Two strictly correlated electrons in a power-law cloud with a dome-shaped core

In continuous three-dimensional space, two electrons have a density ρ that is the sum of a part ∝ (1 − r²/4) for r < 2, holding 0.25, and a part ∝ (1 + r²/16)⁻⁵, holding 1.75. Pairs at distance d repel with w = 1/d. V is the least mean repulsion of any plan, a joint distribution of the two positions with density ρ.

Bounds on the repulsion are rounded outwards (lower ones down, upper ones up). Gaps come from the printed numbers.

The distance is at most r₁ + r₂, with equality on opposite sides of the centre. Its mean is therefore at most ∫rρ ≈ 0.25·1.25 + 1.75·2.716 ≈ 5.066, and as w is falling and convex, V ≥ w(∫rρ) ≥ 0.197. Placing the second electron at −r₁ gives V ≤ ∫ρ/(4r) ≤ 0.282. Convexity also makes it best to match small radii with large ones, since swapping partners brings two distances closer together whenever one pair has both larger radii. With N(r) the mean number within r, the optimal plan has N(r₁) = t and N(r₂) = 2 − t, for t uniform in (0, 1). The two radii meet at r = 2.22.

To bound its energy, cut t into K equal slices. Since w is convex, a pair's mean repulsion in a slice is at least w at its mean distance (Jensen), and at most the chord of w there, drawn across all distances that the positions' ranges allow (w at the least, if they are unbounded). For K = 5, with the chords from unrounded radii:
t | inner radius | outer radius | mean distance | repulsion ≥ | ≤
0 to 0.2 | 0 to 1.02 | 4.42 to ∞ | 0.748 + 5.73 | 0.1543 | 0.2260
0.2 to 0.4 | 1.02 to 1.34 | 3.55 to 4.42 | 1.189 + 3.939 | 0.1950 | 0.1977
0.4 to 0.6 | 1.34 to 1.61 | 3.00 to 3.55 | 1.48 + 3.26 | 0.2109 | 0.2126
0.6 to 0.8 | 1.61 to 1.89 | 2.58 to 3.00 | 1.747 + 2.788 | 0.2205 | 0.2219
0.8 to 1 | 1.89 to 2.22 | 2.22 to 2.58 | 2.05 + 2.40 | 0.2247 | 0.2262

Averaging over the slices, with the last upper bound standing for V in gap/V:
K | V ≥ | V ≤ | gap/V | time
1 | 0.197 | 0.451 | 126% | <0.01 s
2 | 0.199 | 0.269 | 35% | <0.01 s
5 | 0.20108 | 0.21688 | 7.8% | 0.01 s
20 | 0.20180 | 0.20390 | 1.0% | 0.03 s
100 | 0.201955 | 0.202198 | 0.12% | 0.1 s
500 | 0.201977 | 0.202010 | 0.016% | 0.7 s

The dual certificate is the Kantorovich potential u, with u′(r) = w′(r + f), where f is the partner's radius, and u(∞) = 0. Then u(r₁) + u(r₂) − w(d) is greatest on the plan, where it equals 0.370, so V = ∫ρu − 0.370. Uncertified values:
r | N(r) | f | w(r + f) | u(r) | u(f)
0.36 | 0.010 | 8.38 | 0.114 | 0.368 | 0.117
0.62 | 0.051 | 6.17 | 0.147 | 0.363 | 0.154
0.91 | 0.148 | 4.80 | 0.175 | 0.356 | 0.190
1.2 | 0.305 | 3.90 | 0.196 | 0.346 | 0.221
1.4 | 0.441 | 3.42 | 0.207 | 0.338 | 0.240
1.6 | 0.591 | 3.03 | 0.216 | 0.329 | 0.258
1.8 | 0.740 | 2.70 | 0.222 | 0.319 | 0.274
2 | 0.872 | 2.45 | 0.225 | 0.309 | 0.286
2.3 | 1.045 | 2.14 | 0.225 | 0.294 | 0.302
2.8 | 1.307 | 1.74 | 0.220 | 0.269 | 0.322
3.5 | 1.585 | 1.36 | 0.206 | 0.237 | 0.339
4.8 | 1.852 | 0.910 | 0.175 | 0.190 | 0.356